Torsional levels of 1,1-dibromo-1,2,2-trifluoroethane

Let φ be the F–C–C–H dihedral angle of 1,1-dibromo-1,2,2-trifluoroethane (SMILES FC(F)C(F)(Br)Br). In cm⁻¹, on 2π-periodic functions,

H = −F d²/dφ² + V, F = 0.342, V = 1193 − 30 cos φ + 67 cos 2φ + 1137 cos 3φ − 3 cos 4φ − 14 cos 5φ.

V was fitted to MP2/def2-TZVP energies along a relaxed scan (rms error 20 cm⁻¹), and F to the inverse reduced moment of inertia; the rounded numbers define H. Let E₀ < E₁ < … be the levels whose states are even in φ. Bound the ground level E₀ and the spacings above it, and find what they prove about the shape of 1,1-dibromo-1,2,2-trifluoroethane. All claims are about this model, not about experiment.

Bounds, including derived ones, the tabulated min U and any figure marked "at least" or "at most", are rounded outwards (lower ones down, upper ones up). Percentages come from the printed numbers.

Between 0° and 180°, V peaks at 0° (2350.0) and 121° (2320.4). The well at 61° has V = 0.769 and V″ = 10554.1, so its harmonic quantum is √(2·0.342·10554.1) = 84.965 and its harmonic ground level 43.252. The well at 180° has V = 164.000 and V″ = 9633.00, so its harmonic quantum is √(2·0.342·9633.00) = 81.172 and its harmonic ground level 204.586.

For any S(φ), Barta's inequality with exp S gives E₀ ≥ min U, where U = V − 0.342(S″ + S′²). A cosine series S makes U a polynomial in cos φ, whose minimum is checked by Sturm's theorem.

S = 42.6 cos φ − 21.7 cos 2φ gives U ≈ 560.6 + 616.9 cos φ + 347.6 cos 2φ + 504.7 cos 3φ + 319.1 cos 4φ − 14.0 cos 5φ, with the minima 23.4 at 61° and 27.3 at 152°.

S = 5.958 cos φ − 4.053 cos 2φ − 12.425 cos 3φ gives a U with the minima 42.701 at 57°, 42.702 at 65° and 195 at 180°.

S = 38.453 cos φ − 24.6616 cos 2φ − 4.127 cos 3φ − 2.179 cos 4φ gives a U with the minima 42.812 at 57°, 42.814 at 65° and 42.896 at 159°.

cosines in S | best min U found | distance to the upper bound 43.053924, relative to the zero-point energy 42.3 | time
1 | 0.7 | 100% | 60 ms
2 | 23.4 | 46% | 90 ms
3 | 42.70 | 0.84% | 100 ms
4 | 42.81 | 0.58% | 200 ms
6 | 43.0474 | 0.015% | 400 ms
8 | 43.05364 | 0.00067% | 800 ms

Excited levels need another argument. Keep cos mφ for m ≤ M. Within the omitted waves H ≥ 0.342m², and only the first 5 of them couple back, so a finite matrix bounds every level from below. That floor passes E₂ only from m ≈ √(204.4/0.342) = 24.4. The upper ends are Ritz values, and the results after this table use M = 72. Rows that would repeat the one above are left out.

M | E₀ | E₂ | time
12 | [−237, 72] | [−173, 297] | 10 ms
24 | [−90, 44] | [−12, 206] | 20 ms
36 | [43.041, 43.057] | [157, 205] | 40 ms
48 | [43.053922, 43.053925] | [204.401038, 204.401041] | 60 ms
60 | [43.053923, 43.053924] | [204.401039, 204.401040] | 80 ms

In this table Barta's bound with 4 cosines is passed at M = 36. The lowest harmonic level, 43.252, is too high by at least 0.19.

With E₁ in [127.2238, 127.2239], the spacing E₁ − E₀ is 84.169 to 84.170. The same truncation works in the other sector, where the bounds are subtracted before rounding. Among sin mφ, the lowest level is at most 9×10⁻⁹ above E₀. E₀ is about 2277.3 below the lowest peak, at 121°.

Which levels belong to the well at 180°? A Ritz vector's residual, over the certified distance to the neighbouring levels, bounds the error in any probability (Davis–Kahan), here by 2×10⁻⁷. The weights from 121° to 180°, with its symmetric images, are:

level | energy | weight
E₀ | [43.053923, 43.053924] | ≤ 0.001
E₁ | [127.2238, 127.2239] | ≤ 0.001
E₂ | [204.401039, 204.401040] | ≥ 0.999

So E₂ is the first of these levels to lie mostly in that range, and it is below the well's rim, 2320.4. That conformer of 1,1-dibromo-1,2,2-trifluoroethane is 161.34 to 161.35 cm⁻¹ above the ground level. Against the well at 61°, the minima alone would say 163.23, and the harmonic levels 161.33.

Gaps and ratios use the printed bounds unless stated. Intermediate decimals and uncertified values are each rounded from full precision.